A quantum dot of 19 unit cubes in three layers

Layer 1:
· A · · · ·
· · · · · ·
· B · C · ·

Layer 2:
· D E F G H
· I J K L ·
M N O P · ·

Layer 3:
· · · · · ·
· · · Q · ·
· · R S · ·

Layers are stacked along z, with x to the right and y up the page. Bound the lowest eigenvalue λ of the continuum −∇² in the union of A to S, with ψ = 0 on its surface. How is the kinetic energy shared between the directions?

Bounds, including the ranges in percent, are rounded outwards (lower ones down, upper ones up). Gaps and those ranges come from the printed bounds.

Enlarging the dot lowers λ, so the enclosing 6×3×3 box gives λ ≥ π²(1/36 + 1/9 + 1/9) ≥ 2.467. The ball of the same volume 19, with a radius just under 1.6554, lies lower too (Faber–Krahn), so λ ≥ π²/1.6554² ≥ 3.601. Along a wall-to-wall chord of length ℓ, the kinetic energy is at least π²/ℓ² per unit probability. Summed over the axis-parallel chords through a point, 1/ℓ² is 1/16 + 1/9 + 1/9 = 41/144 in P; 1/25 + 1/9 + 1/4 = 361/900 in D; 1/16 + 1/9 + 1/4 = 61/144 in K, N and O; 1/9 + 1/4 + 1/4 = 11/18 in S; 1/25 + 1/9 + 1 = 259/225 in E and F; 1/16 + 1/9 + 1 = 169/144 in I and J; and no less in A, B, C, G, H, L, M, Q and R. So λ ≥ 41π²/144 ≥ 2.810.

A plane section, which costs at least its own lowest level (certified separately), can replace two of the chords. Each cube then pays for its section and for the chord normal to it.

normal | sections and their lower bounds | a cheapest cube | λ ≥
x | CFKPQS 4.47; ABDIN 8.98; EJOR 9.35; GL 12.33; H, M 19.73 | F: 4.47 + π²/25 | 4.86
y | BCMNOPRS 4.44; IJKLQ 8.03; ADEFGH 9.30 | N: 4.44 + π²/9 | 5.53
z | DEFGHIJKLMNOP 1.92; QRS 9.58; A, B, C 19.73 | P: 1.92 + π²/9 | 3.01

The inscribed 3×3×1 box DEFIJKNOP gives λ ≤ 11π²/9 ≤ 12.07. A better trial state mixes the normalized ground states of three boxes, each extended by zero: u₁ on DEFIJKNOP (3×3×1, level 12.07), u₂ on KPQS (1×2×2, level 14.81) and u₃ on OPRS (2×1×2, level 14.81). Where they overlap, (∫uᵢuⱼ, ∫∇uᵢ·∇uⱼ) is (0.174, 0.812) for u₁u₂ and u₁u₃; (0.360, 2.67) for u₂u₃. These are rounded to the safe side, and ψ = 2u₁ + u₂ + u₃ has ∫ψ² ≥ 8.112 and ∫|∇ψ|² ≤ 89.736, so λ ≤ 11.07.

Hersch's method gives each shared face its own number p, and adds p∫ψ² over that face to the energy on one side and −p∫ψ² on the other, which changes nothing in total. Each cube then separates into intervals with these Robin coefficients at their ends (∞ at walls), and λ is at least the lowest cube's level. The table gives each interval's two coefficients and its ground state, with rounded constants and coordinates measured within the cube, and adds up the exact levels, each rounded down.

cube | x ends: ground state | y | z | level ≥
A | (∞, ∞): sin(πx) | (∞, ∞): sin(πy) | (∞, −3.3): sinh(3.29z) | 9.86 + 9.86 − 10.83 = 8.89
B | (∞, ∞): sin(πx) | (∞, ∞): sin(πy) | (∞, −3.3): sinh(3.29z) | 9.86 + 9.86 − 10.83 = 8.89
C | (∞, ∞): sin(πx) | (∞, ∞): sin(πy) | (∞, −3.3): sinh(3.29z) | 9.86 + 9.86 − 10.83 = 8.89
D | (∞, −0.7): sin(0.921x) | (−0.5, ∞): sin(1.17(1−y)) | (3.3, ∞): sin(2.49(1−z)) | 0.84 + 1.35 + 6.22 = 8.41
E | (0.7, −0.7): exp(0.7x) | (−1.3, ∞): sinh(0.978(1−y)) | (∞, ∞): sin(πz) | −0.49 − 0.96 + 9.86 = 8.41
F | (0.7, 0.9): cos(1.18x − 0.53) | (−1.8, ∞): sinh(1.68(1−y)) | (∞, ∞): sin(πz) | 1.40 − 2.82 + 9.86 = 8.44
G | (−0.9, 3.3): sinh(0.565(1−x) + 0.17) | (−1.3, ∞): sinh(0.978(1−y)) | (∞, ∞): sin(πz) | −0.32 − 0.96 + 9.86 = 8.58
H | (−3.3, ∞): sinh(3.29(1−x)) | (∞, ∞): sin(πy) | (∞, ∞): sin(πz) | −10.83 + 9.86 + 9.86 = 8.89
I | (∞, −1.1): sinh(0.553x) | (−0.9, 0.5): cosh(0.986(1−y) + 0.56) | (∞, ∞): sin(πz) | −0.31 − 0.98 + 9.86 = 8.57
J | (1.1, −1): sinh(0.985x + 1.4) | (−0.8, 1.3): sinh(0.682(1−y) + 0.58) | (∞, ∞): sin(πz) | −0.97 − 0.47 + 9.86 = 8.42
K | (1, 2.4): sin(1.56(1−x) + 0.58) | (−0.1, 1.8): sin(0.973(1−y) + 0.50) | (∞, 1.8): sin(2.25z) | 2.44 + 0.94 + 5.04 = 8.42
L | (−2.4, ∞): sinh(2.36(1−x)) | (∞, 1.3): sin(2.12y) | (∞, ∞): sin(πz) | −5.56 + 4.49 + 9.86 = 8.79
M | (∞, −3.3): sinh(3.29x) | (∞, ∞): sin(πy) | (∞, ∞): sin(πz) | −10.83 + 9.86 + 9.86 = 8.89
N | (3.3, −1.4): sinh(1.32x + 0.42) | (∞, 0.9): sin(1.99y) | (3.3, ∞): sin(2.49(1−z)) | −1.74 + 3.97 + 6.22 = 8.45
O | (1.4, −0.6): sinh(0.178x + 0.13) | (∞, 0.8): sin(1.96y) | (∞, 1.5): sin(2.17z) | −0.04 + 3.83 + 4.72 = 8.51
P | (0.6, ∞): sin(1.88(1−x)) | (∞, 0.1): sin(1.63y) | (3.3, 0.6): sin(1.52z + 0.43) | 3.53 + 2.66 + 2.30 = 8.49
Q | (∞, ∞): sin(πx) | (−0.5, ∞): sin(1.17(1−y)) | (−1.8, ∞): sinh(1.68(1−z)) | 9.86 + 1.35 − 2.82 = 8.39
R | (∞, −0.9): sin(0.542x) | (∞, ∞): sin(πy) | (−1.5, ∞): sinh(1.29(1−z)) | 0.29 + 9.86 − 1.66 = 8.49
S | (0.9, ∞): sin(1.99(1−x)) | (∞, 0.5): sin(1.84y) | (−0.6, ∞): sin(1.05(1−z)) | 3.97 + 3.37 + 1.10 = 8.44

Hence λ ≥ 8.39, set by Q, which beats the planes' 5.53. Subdividing tightens this. Each row below uses the optimal p on its grid for the lower bound, and Rayleigh–Ritz with piecewise triquadratic functions for the upper one. Graded parts grow as 1:3:5 from both ends.

parts per side | numbers p | functions | lower | upper | gap/upper | time
1 | 25 | 51 | 8.48 | 9.88 | 14% | 10 ms
2 equal | 328 | 759 | 8.77 | 9.63 | 8.9% | 50 ms
4 equal | 3136 | 7791 | 9.10 | 9.53 | 4.5% | 0.7 s
4 graded | 3136 | 7791 | 9.22 | 9.50 | 2.9% | 0.8 s
6 graded | 11160 | 28391 | 9.33 | 9.48 | 1.6% | 6.9 s

Let T be the ground state's kinetic energy along one axis. Multiplying that term by t is the same as dividing lengths along the axis by √t, and the new level is at most 9.48 + (t − 1)T.

axis | t | lower | upper | hence
x | 0.64 | 8.14 | 8.38 | T ≤ 3.73
x | 1.44 | 10.09 | 10.38 | T ≥ 1.38
y | 0.64 | 8.17 | 8.42 | T ≤ 3.64
y | 1.44 | 10.12 | 10.41 | T ≥ 1.45
z | 0.64 | 7.23 | 7.41 | T ≤ 6.25
z | 1.44 | 10.81 | 11.13 | T ≥ 3.02

With 9.33 ≤ λ ≤ 9.48, T is 14% to 40% of λ along x (the best trial state has 25.9%), 15% to 40% of λ along y (the best trial state has 25.5%) and 31% to 67% of λ along z (the best trial state has 48.6%).